Model of an ion on sidebands of two modes with a Stark term and a Kerr term: bounds on ⟨a†a⟩

A doublet (σz = ±1, σ₊ = σ₋† = |↑⟩⟨↓|) couples to untruncated oscillators a and b. In units of a's quantum,
H = a†a + 2b†b + 0.1σz − 0.1σz a†a + 0.1a†²a² + 0.6(a²σ₊ + a†²σ₋) + 0.8(b†σ₊ + bσ₋).
Enclose ⟨a†a⟩ in the lowest of the states that H connects to |0,0,↓⟩ (no quanta in a, none in b).

Bounds are rounded outwards (lower ones down, upper ones up), and pivots are rounded down. Widths come from the printed numbers.

a²σ₊ annihilates |0,0,↓⟩, and b†σ₊ and a†²σ₋ alternately generate |0,0,↓⟩, |0,1,↑⟩, |2,1,↓⟩, |2,2,↑⟩, |4,2,↓⟩, …. In this chain d(n) = ⟨n|H|n⟩ and β(n) = ⟨n−1|H|n⟩², counting sites from 0.
|2j,j,↓⟩: d(2j) = 2j + 2j − 0.1 + 0.1(2j) + 0.1(2j)(2j−1) = 0.4j² + 4j − 0.1, β(2j) = 0.36(2j)(2j−1).
|2j,j+1,↑⟩: d(2j+1) = 2j + 2(j+1) + 0.1 − 0.1(2j) + 0.1(2j)(2j−1) = 0.4j² + 3.6j + 2.1, β(2j+1) = 0.64(j+1).
Thus d = −0.1, 2.1, 4.3, 6.1, 9.5, 10.9, 15.5, 16.5, … and β = 0, 0.64, 0.72, 1.28, 4.32, 1.92, 10.8, 2.56, ….

The lowest state is a trial state for H + εa†a, whose lowest level therefore obeys E(ε) ≤ E(0) + ε⟨a†a⟩. So E(0) is needed from above, and E(±ε) from below. The state ψ = (100, −35, 7, −1) has Σψ² = 11275 and Σdψ² = −1000 + 2572.5 + 210.7 + 6.1 = 1789.3, and the links subtract 2(3500√0.64 + 245√0.72 + 7√1.28) ≥ 6031.6, so ⟨H⟩ ≤ (1789.3 − 6031.6)/11275 ≤ −0.3762. Its own value of a†a, (98 + 2)/11275 ≈ 0.00887, is no bound.

For ε = 0.05, d(2j) = 0.4j² + 4.1j − 0.1 and d(2j+1) = 0.4j² + 3.7j + 2.1. For any weight q > 0, a link can lower the energy by at most qψ(n)² + (β/q)ψ(n−1)², by a completed square. So H ≥ diag R, with R(n) = d(n) − q(n) − β(n+1)/q(n+1) and q(0) = 0. The weights q(2j) = 2(2j) and q(2j+1) = 2(j+1) give
R(2j) = 0.4j² + 4.1j − 0.1 − 2(2j) − 0.32 = 0.4j² + 0.1j − 0.42,
R(2j+1) = 0.4j² + 3.7j + 2.1 − 2(j+1) − 0.18(2j+1) = 0.4j² + 1.34j − 0.08.
Beyond site 3, R(n) ≥ R(4) = 1.38 ≥ x = −0.3762, so there the pivots of H − x, eliminated inwards by p(n) = d(n) − x − β(n+1)/p(n+1), are at least q(n). From q(4) = 8, rounding down:
p(3): 6.5762 − 4.32/8 → 6.0362
p(2): 4.7762 − 1.28/6.0362 → 4.5641
p(1): 2.4762 − 0.72/4.5641 → 2.3184
p(0): 0.2762 − 0.64/2.3184 → 0.0001
All are positive, so E(0.05) ≥ −0.3762.

For ε = −0.05, d(2j) = 0.4j² + 3.9j − 0.1 and d(2j+1) = 0.4j² + 3.5j + 2.1. The same q gives R(2j) = 0.4j² − 0.1j − 0.42 and R(2j+1) = 0.4j² + 1.14j − 0.08. Beyond site 3, R(n) ≥ R(4) = 0.98 ≥ x = −0.377, and from q(4) = 8:
p(3): 6.377 − 4.32/8 → 5.837
p(2): 4.577 − 1.28/5.837 → 4.3577
p(1): 2.477 − 0.72/4.3577 → 2.3117
p(0): 0.277 − 0.64/2.3117 → 0.0001
So E(−0.05) ≥ −0.377.

Hence ⟨a†a⟩ ≥ (−0.3762 + 0.3762)/0.05 = 0 (which is trivial) and ⟨a†a⟩ ≤ (−0.3762 + 0.377)/0.05 = 0.016. With more digits in the energies, and ⟨a†a⟩ ≈ 0.00797 as the scale:
last site kept | ε | lower | upper | width/⟨a†a⟩
1 | ±0.1 | −0.19 | 0.19 | 48
1 | ±0.01 | −1.84 | 1.84 | 462
1 | ±0.001 | −18.4 | 18.4 | 4617
3 | ±0.1 | 0.0069 | 0.0091 | 0.28
3 | ±0.01 | 0.001 | 0.015 | 1.8
3 | ±0.001 | −0.07 | 0.08 | 19
7 | ±0.1 | 0.00759 | 0.00840 | 0.10
7 | ±0.01 | 0.007932 | 0.008013 | 0.010
7 | ±0.001 | 0.0079680 | 0.0079763 | 0.0010

The curvature −E″(0) ≈ 0.0080 adds about 0.0080|ε| to the width at small ε, while errors in the energies are divided by |ε|. From the row with last site 7 and ε = ±0.001, 0.0079680 ≤ ⟨a†a⟩ ≤ 0.0079763.